Two-electron density-matrix bounds for HAlF with Al–F at 3.3 Å, (9e, 7o)

The model geometry is Cs, with these bond lengths in Å: Al–F 1.67; Al–H 1.61. Angle: H–Al–F 116°. From there Al–F is set to 3.3 Å, the pieces moving rigidly. H is the Coulomb Hamiltonian of 9 electrons in the 7 natural orbitals of a ²A′ CASSCF/cc-pVDZ solution, with 7 inner orbitals (6 a′, 1 a″) kept full. This finite model is defined by its integrals in double precision, and its lower bounds say nothing about the continuum.

Orbitals (Cs labels; main atomic weights; outer means beyond the valence shells):
1 (a′): F 2s
2 (a′): F 2p
3 (a″): F 2pπ
4 (a′): on Al; Al 3s 70%, Al 3p 25%
5 (a′): F 2p
6 (a′): Al 3p
7 (a″): outer F p

The determinant Φ with occupations |2222100⟩ and unpaired spins up lies at −341.8230 hartree. E is H's lowest doublet eigenvalue, in millihartree (mEh) from there, and −E will be called the correlation energy. How closely does each positivity condition bound E, and what does it forbid?

Energy bounds are rounded outwards (lower ones down, upper ones up). The gaps and percentages that follow come from the printed numbers, and are rounded down where marked ≥.

⟨H⟩ is linear in the one- and two-electron density matrices (the moments), so its minimum under conditions that every state obeys is a lower bound, here certified in interval arithmetic. The minimizing moments are called the optimum. With annihilators a, occupations n = a†a and their total N, ⟨B†B⟩ ≥ 0 for any linear combination B of monomials aa (D), a†a† (Q) or a†a (G). For aaa (T1) or a†aa (T2), the three-electron terms cancel in ⟨B†B + BB†⟩ ≥ 0. With S_z = S = 1/2, the sum rules are ⟨X(N↑ − 5)⟩ = ⟨X(N↓ − 4)⟩ = ⟨XS₊⟩ = 0 for X = 1 or a†a. They fix 10 ↑↑, 20 ↑↓ and 6 ↓↓ electron pairs, and 1, 6 and 3 hole pairs. The 923 distinct moments fill blocks of these sizes.
operators | A′ | A″
D, Q, ΔS_z = 0 | 29 | 20
D, Q, ΔS_z = ±1 | 11 | 10
G, ΔS_z = 0 | 58 | 40
G, ΔS_z = ±1 | 29 | 20
T1, ΔS_z = ±1/2 | 75 | 72
T1, ΔS_z = ±3/2 | 15 | 20
T2, ΔS_z = ±1/2 | 260 | 230
T2, ΔS_z = ±3/2 | 75 | 72

H couples Φ by V = 81 mEh to a function with occupations |2220120⟩ that lies Δ = 410 above it, so those two alone reach about Δ/2 − √(V² + Δ²/4) = −15. Full CI (250 ²A′ functions) gives a state Ψ with the leading weights |2222100⟩ 0.948, |2220120⟩ 0.039, |2221110⟩ 0.0058, |2202102⟩ 0.0030, |2220210⟩ 0.0016, |2221020⟩ 0.0011 and occupations 2.000, 1.999, 1.993, 1.911, 1.002, 0.089, 0.007. Ψ proves E ≤ −31.2620 and is numerically exact, so a lower bound's gap to that is its own slack. Among cheaper upper bounds, CISD (72 functions) gives −30.60, CISDT (175 functions) gives −30.76 and CISDTQ (239 functions) gives −31.2619, with excitations counted by orbital occupations.

In the ladder, Pauli caps each spin orbital at one electron. An eigenvalue is the least value of a condition's mean square over B with coefficients of norm 1, and the last column has those below −10⁻⁵ of the next two conditions, at each optimum.
conditions | E ≥ | gap | gap over −E | seconds | eigenvalues
D | −6098 | 6066.738 | 19406% | 0.4 | Q −2.1, G −6.0
D+Pauli | −4602 | 4570.738 | 14621% | 0.4 | Q −1.0, G −5.9
DQ | −271 | 239.738 | 767% | 0.5 | G −0.70, T1 −0.40
DG | −39.99 | 8.728 | 28% | 0.6 | Q −0.11, T1 −0.11
DQG | −32.612 | 1.350 | 4.3% | 0.8 | T1 −0.0013, T2 −0.0030
DQG+T1 | −31.994 | 0.732 | 2.3% | 1.4 | T2 −0.0020
DQG+T2 | −31.2924 | 0.0304 | 0.097% | 9.3 | T1 −0.00002
DQG+T1+T2 | −31.2884 | 0.0264 | 0.084% | 12 | –

D alone lets orbital 1 [F 2s] hold 4.30 electrons, and Pauli closes 25% of the D gap.

The D+Pauli optimum violates Q, for example on orbital 4 [on Al]. For B = a†₄↑a†₄↓, B†B = (1−n₄↑)(1−n₄↓) = 1 − n₄↑ − n₄↓ + n₄↑n₄↓ has the mean 0.041 in Ψ, but −0.900 in that optimum. In all, Q closes 95% of the D+Pauli gap. Imposing this inequality alone gives E ≥ −4454, or 3.4% of the gain from Q.

The DQ optimum violates G, for example on orbitals 6 [Al 3p] and 7 [outer F p]. For B = a†₆↑a₇↓, B†B = (1−n₆↑)n₇↓ = n₇↓ − n₆↑n₇↓ has the mean 0.003 in Ψ, but −0.188 in that optimum. In all, G closes 99.4% of the DQ gap. Imposing this inequality alone gains next to nothing. All of G on these 2 orbitals gains next to nothing.

The DG optimum violates Q, for example on orbitals 2 [F 2p] and 3 [F 2pπ]. Take B₁ = a†₃↑a†₃↓ and B₂ = a†₂↑a†₂↓.
rounded mean of | Ψ | DG
B₁†B₁ = (1−n₃↑)(1−n₃↓) = 1 − n₃↑ − n₃↓ + n₃↑n₃↓ | 0.003 | 0.001
B₂†B₂ = (1−n₂↑)(1−n₂↓) = 1 − n₂↑ − n₂↓ + n₂↑n₂↓ | 0.000 | −0.005
B₁†B₂ = a₃↓a₃↑a†₂↑a†₂↓ = a†₂↑a†₂↓a₃↓a₃↑ | 0.000 | −0.033
The last column's −0.005 for B₂ is already impossible, and the cross term makes it worse. For B = B₁ + B₂, ⟨B†B⟩ = 0.001 − 0.005 − 2×0.033 = −0.070, against 0.003 in Ψ. In all, Q closes 85% of the DG gap. Imposing this 2×2 block alone gives E ≥ −39.28, or 9.6% of the gain from Q. All of Q on these 2 orbitals gives E ≥ −38.82, or 16% of that gain.

The DQG optimum violates T1, for example on orbitals 4 [on Al], 5 [F 2p] and 6 [Al 3p]. Take B₁ = a₆↓a₆↑a₅↓ and B₂ = a₆↑a₅↓a₄↓ (braces are anticommutators).
rounded mean of | Ψ | DQG
{B₁†, B₁} = n₅↓n₆↑n₆↓ + (1−n₅↓)(1−n₆↑)(1−n₆↓) = 1 − n₅↓ − n₆↑ − n₆↓ + n₅↓n₆↑ + n₅↓n₆↓ + n₆↑n₆↓ | 0.9508 | 0.9434
{B₂†, B₂} = n₄↓n₅↓n₆↑ + (1−n₄↓)(1−n₅↓)(1−n₆↑) | 0.0010 | 0.0006
{B₁†, B₂} = [n₅↓n₆↑ − (1−n₅↓)(1−n₆↑)]a†₆↓a₄↓ = −(1 − n₅↓ − n₆↑)a†₆↓a₄↓ | 0.0304 | 0.0332
In the last column the cross term's size exceeds the Cauchy–Schwarz limit √(0.9434×0.0006) = 0.0238. For B = B₁ − 20B₂, ⟨B†B + BB†⟩ = 0.9434 + 400×0.0006 − 40×0.0332 = −0.1446, against 0.1348 in Ψ. In all, T1 closes 46% of the DQG gap. Imposing this 2×2 block alone gives E ≥ −32.610, or 0.3% of the gain from T1. All of T1 on these 3 orbitals gives E ≥ −32.568, or 7.1% of that gain.

The DQG optimum violates T2, for example on orbitals 3 [F 2pπ], 6 [Al 3p] and 7 [outer F p]. For B = a†₆↑a₇↓a₃↓, {B†, B} = n₃↓(1−n₆↑)n₇↓ + (1−n₃↓)n₆↑(1−n₇↓) = n₆↑ − n₃↓n₆↑ + n₃↓n₇↓ − n₆↑n₇↓ has the mean 0.0001 in Ψ, but −0.0005 in that optimum. In all, T2 closes 98% of the DQG gap. Imposing this inequality alone gains next to nothing. All of T2 on these 3 orbitals gives E ≥ −32.484, or 9.7% of the gain from T2.

The DQG+T1 optimum violates T2, for example on orbitals 3 [F 2pπ], 5 [F 2p] and 7 [outer F p]. Take B₁ = a†₅↑a₇↓a₅↓ and B₂ = a†₇↑a₇↓a₃↓.
rounded mean of | Ψ | DQG+T1
{B₁†, B₁} = (1−n₅↑)n₅↓n₇↓ + n₅↑(1−n₅↓)(1−n₇↓) = n₅↑ − n₅↑n₅↓ − n₅↑n₇↓ + n₅↓n₇↓ | 0.98847 | 0.98492
{B₂†, B₂} = n₃↓(1−n₇↑)n₇↓ + (1−n₃↓)n₇↑(1−n₇↓) | 0.00014 | 0.00002
{B₁†, B₂} = −[n₇↓ + (1−n₇↓)]a†₅↓a†₇↑a₅↑a₃↓ = −a†₅↓a†₇↑a₅↑a₃↓ | 0.01142 | 0.01245
In the last column the cross term's size exceeds the Cauchy–Schwarz limit √(0.98492×0.00002) = 0.00444. For B = B₁ − 50B₂, ⟨B†B + BB†⟩ = 0.98492 + 2500×0.00002 − 100×0.01245 = −0.21008, against 0.19647 in Ψ. In all, T2 closes 96% of the DQG+T1 gap. Imposing this 2×2 block alone gives E ≥ −31.942, or 7.4% of the gain from T2. All of T2 on these 3 orbitals gives E ≥ −31.905, or 13% of that gain.

The optima's moments, here and above, are uncertified. In this selection, n with no arrow counts both spins.
rounded mean of | Ψ | DQG+T1+T2 | DQG+T1 | DQG | DQ
n₁ | 2.000 | 2.000 | 2.000 | 1.999 | 1.981
n₂ | 1.999 | 1.999 | 1.996 | 1.997 | 1.513
n₃ | 1.993 | 1.993 | 1.991 | 1.988 | 1.799
n₄ | 1.911 | 1.910 | 1.909 | 1.908 | 1.314
n₅ | 1.002 | 1.002 | 1.007 | 1.010 | 1.341
n₆ | 0.089 | 0.089 | 0.090 | 0.091 | 0.855
n₇ | 0.007 | 0.007 | 0.008 | 0.008 | 0.196
a†₆↑a†₆↓a₄↓a₄↑ | −0.192 | −0.192 | −0.192 | −0.192 | −0.023
a†₇↑a†₇↓a₃↓a₃↑ | −0.056 | −0.056 | −0.056 | −0.057 | −0.143
a†₇↑a†₇↓a₁↓a₁↑ | −0.008 | −0.008 | −0.012 | −0.014 | −0.012

So −31.2884 ≤ E ≤ −31.2620. CISD provably holds at least 30.60/32.612 ≥ 93.8% of the correlation energy by DQG, and 30.60/31.2884 ≥ 97.7% by DQG+T1+T2.